Bending Li₂He⁷⁺

In shape I: Nuclei 1–3, of charges 3, 3, 2, are fixed in the xy plane with R₁₂ = 1.8, R₂₃ = 2.7 and an angle of 60° at 2, which the x axis bisects. The angle opens to 90° in II, 120° in III, 150° in IV and 170° in V. An electron in ℝ³ has H = −½Δ − Σ Zᵢ/rᵢ in atomic units, Zᵢ being the 3 charges and rᵢ its distances to them. How do I, II, III, IV and V rank by the ground energy E, and by E + U with the nuclear repulsion U?

Bounds are rounded outwards (lower ones down, upper ones up). Differences and the percentage come from the printed bounds.

First, each one's point group, its repulsion, and the upper bound from an atomic orbital exp(−Zᵢrᵢ) on the best site:
I (Cs): U = 9/1.8 + 6/√5.67 + 6/2.7 is in [9.7419, 9.7420]. Site 1 feels the potential 3/1.8 + 2/2.38 ≈ 2.51, and gives E ≤ −7.00.
II (Cs): U = 9/1.8 + 6/2.7 + 6/√10.53 is in [9.0712, 9.0713]. Site 2 feels the potential 3/1.8 + 2/2.7 ≈ 2.41, and gives E ≤ −6.90.
III (Cs): U = 9/1.8 + 6/2.7 + 6/√15.39 is in [8.7516, 8.7517]. Site 2 is as in II.
IV (Cs): U = 9/1.8 + 6/2.7 + 6/4.352903 is in [8.6006, 8.6007]. Site 2 is as in II.
V (Cs): U = 9/1.8 + 6/2.7 + 6/4.483562 is in [8.5604, 8.5605]. Site 2 is as in II.

By Lieb's monotonicity theorem, E can't fall if none of the 3 distances shrinks.
E(I) ≤ E(II): going from one to the other stretches R₁₃ from 2.38 to 3.24.
E(II) ≤ E(III): going from one to the other stretches R₁₃ from 3.24 to 3.92.
E(III) ≤ E(IV): going from one to the other stretches R₁₃ from 3.92 to 4.35.
E(IV) ≤ E(V): going from one to the other stretches R₁₃ from 4.35 to 4.48.

Write E = −k²/2. Relative to −½Δ + k²/2, each k/rᵢ has the eigenvalue 1/n on the nth shell of Sturmians (hydrogen orbitals with exponent k) about its site. Raising these to 1/(N+1) past shell N can only strengthen the attraction, and dropping them only weaken it, so finite matrices enclose E (Birman–Schwinger). The table has these enclosures, and how many of the 10 pairs they order.
N | I | II | III | IV | V | by E | by E+U | time
2 | [−11.0, −4.8] | [−11.0, −4.8] | [−11.0, −4.8] | [−11.0, −4.8] | [−11.0, −4.8] | 0 | 0 | 80 ms
4 | [−8.18, −5.98] | [−8.18, −5.83] | [−8.18, −5.79] | [−8.18, −5.78] | [−8.18, −5.78] | 0 | 0 | 90 ms
6 | [−7.51, −6.68] | [−7.46, −6.45] | [−7.44, −6.38] | [−7.44, −6.35] | [−7.44, −6.34] | 0 | 1 | 0.2 s
8 | [−7.32, −6.90] | [−7.23, −6.75] | [−7.21, −6.71] | [−7.20, −6.69] | [−7.20, −6.68] | 0 | 4 | 0.4 s
12 | [−7.21, −7.05] | [−7.10, −6.92] | [−7.07, −6.88] | [−7.06, −6.86] | [−7.06, −6.86] | 0 | 7 | 3.7 s

N = 12 leaves open III/IV, III/V, IV/V in E + U. The ground state is invariant under its point group, and the same shells give a floor ρ under the second invariant level. So an invariant Gaussian trial function with variance σ² has Temple's E ≥ ⟨H⟩ − σ²/(ρ − ⟨H⟩).
III: 246 functions (3.7 s) give E ≤ ⟨H⟩ ≤ −6.99354 and σ² ≤ 0.00113; with ρ = −6.73, E(III) ≥ −6.99354 − 0.00113/0.26354 ≥ −6.9979.
IV: 246 functions (3.3 s) give E ≤ ⟨H⟩ ≤ −6.97911 and σ² ≤ 0.00111; with ρ = −6.7, E(IV) ≥ −6.97911 − 0.00111/0.27911 ≥ −6.9831.
V: 246 functions (3.2 s) give E ≤ ⟨H⟩ ≤ −6.97539 and σ² ≤ 0.00113; with ρ = −6.7, E(V) ≥ −6.97539 − 0.00113/0.27539 ≥ −6.9795.

With the best bounds above, the differences in E are II − I in [0.00, 0.29] (0 by Lieb), III − II in [0.00, 0.11] (0 by Lieb), IV − III in [0.0104, 0.0188] and V − IV in [0.0000, 0.0078] (0 by Lieb). So I ≤ II ≤ III < IV ≤ V. The widest enclosure is 255% of the least difference between I and V, 0.0705. The differences in E + U are IV − V in [0.0323, 0.0403], III − IV in [0.1321, 0.1407], II − III in [0.21, 0.32] and I − II in [0.38, 0.68]. So V < IV < III < II < I.